Driven two-mode Jaynes–Cummings model with a Kerr term and a cross-Kerr term: lowest level of a sector

A doublet (σz = ±1, σ₊ = σ₋† = |↑⟩⟨↓|) couples to untruncated oscillators a and b. In units of a's quantum,
H = a†a + b†b + 2.5σz + 0.1a†²a² + 0.05a†a b†b + 0.25(abσ₊ + a†b†σ₋) + 0.25(σ₊ + σ₋).
Enclose the lowest energy E among the states that H connects to |0,1,↓⟩ (no quanta in a, one in b).

Bounds and percentage ranges are rounded outwards (lower ends down, upper ends up). Gaps, misses and percentage errors come from the printed numbers.

abσ₊ annihilates |0,1,↓⟩, and σ₊ and a†b†σ₋ alternately generate |0,1,↓⟩, |0,1,↑⟩, |1,2,↓⟩, |1,2,↑⟩, |2,3,↓⟩, …. In this chain d(n) = ⟨n|H|n⟩ and β(n) = ⟨n−1|H|n⟩², counting sites from 0.
|j,j+1,↓⟩: d(2j) = j + (j+1) − 2.5 + 0.1j(j−1) + 0.05j(j+1) = 0.15j² + 1.95j − 1.5, β(2j) = 0.0625j(j+1).
|j,j+1,↑⟩: d(2j+1) = j + (j+1) + 2.5 + 0.1j(j−1) + 0.05j(j+1) = 0.15j² + 1.95j + 3.5, β(2j+1) = 0.0625.
Thus d = −1.5, 3.5, 0.6, 5.6, 3, 8, 5.7, 10.7, … and β = 0, 0.0625, 0.125, 0.0625, 0.375, 0.0625, 0.75, 0.0625, ….

For any weight q > 0, a link can lower the energy by at most qψ(n)² + (β/q)ψ(n−1)², by a completed square. So H ≥ diag R, with R(n) = d(n) − q(n) − β(n+1)/q(n+1) and q(0) = 0. The weights q(2j) = j+1 and q(2j+1) = 2.5 give, for n ≥ 1,
R(2j) = 0.15j² + 1.95j − 1.5 − (j+1) − 0.025 = 0.15j² + 0.95j − 2.525,
R(2j+1) = 0.15j² + 1.95j + 3.5 − 2.5 − 0.0625(j+1) = 0.15j² + 1.8875j + 0.9375.
So R = −1.525, 0.9375, −1.425, 2.975, −0.025, … and E ≥ R(0) = −1.525.

Now keep sites 0 to 3 exact. Beyond site 3, R(n) ≥ R(4) = −0.025 ≥ x = −1.5128, so there the pivots of H − x, eliminated inwards by p(n) = d(n) − x − β(n+1)/p(n+1), are at least q(n). From q(4) = 3, rounding down:
p(3): 7.1128 − 0.375/3 → 6.9878
p(2): 2.1128 − 0.0625/6.9878 → 2.1038
p(1): 5.0128 − 0.125/2.1038 → 4.9533
p(0): 0.0128 − 0.0625/4.9533 → 0.0001
All are positive, so E ≥ −1.5128. The state ψ = (100, −5, 1) has Σψ² = 10026 and Σdψ² = −15000 + 87.5 + 0.6 = −14911.9, and the links subtract 2(500√0.0625 + 5√0.125) ≥ 253.5, so ⟨H⟩ ≤ (−14911.9 − 253.5)/10026 ≤ −1.5126.

The coupling lowers the level by S = d(0) − E ≈ 0.0126. Each row is a separate certificate, whose pivots keep more digits than the worked ones.
last site kept | lower (pivots) | upper (chain cut there) | gap/S | time
1 | −1.51263 | −1.51246 | 0.013 | 3 ms
2 | −1.5126193 | −1.5126174 | 1.5e-4 | 3 ms
3 | −1.512618110 | −1.512618098 | 9.5e-7 | 3 ms

The bound −1.525 misses by 98% of S, of which 51% is ⟨R⟩ − R(0) and 49% the dropped squares. Uncertified, ⟨a†a⟩ ≈ 7.18e-5, ⟨b†b⟩ ≈ 1.00 and ⟨σz⟩ ≈ −0.995.

Second-order perturbation theory about site 0 gives −1.5 − 0.0625/5 ≈ −1.51250000, which is too high by 0.94% of S. Fourth order adds (0.0625/5²)(0.0625/5 − 0.125/2.1) ≈ −0.00011756, and the sum, −1.51261756, is too high by 0.0042% to 0.0044% of S.

With the couplings scaled by λ, new round weights, and the miss and S taken from each row's upper bound:
λ | bound from the least R | E | its miss/S
0.25 | −1.503125 | [−1.500782, −1.500781] | 300%
0.5 | −1.50625 | [−1.50314, −1.50313] | 100%
1.5 | −1.5563 | [−1.5288, −1.5287] | 96%
2 | −1.5625 | [−1.5520, −1.5519] | 20%
3 | −1.6875 | [−1.6224, −1.6223] | 53%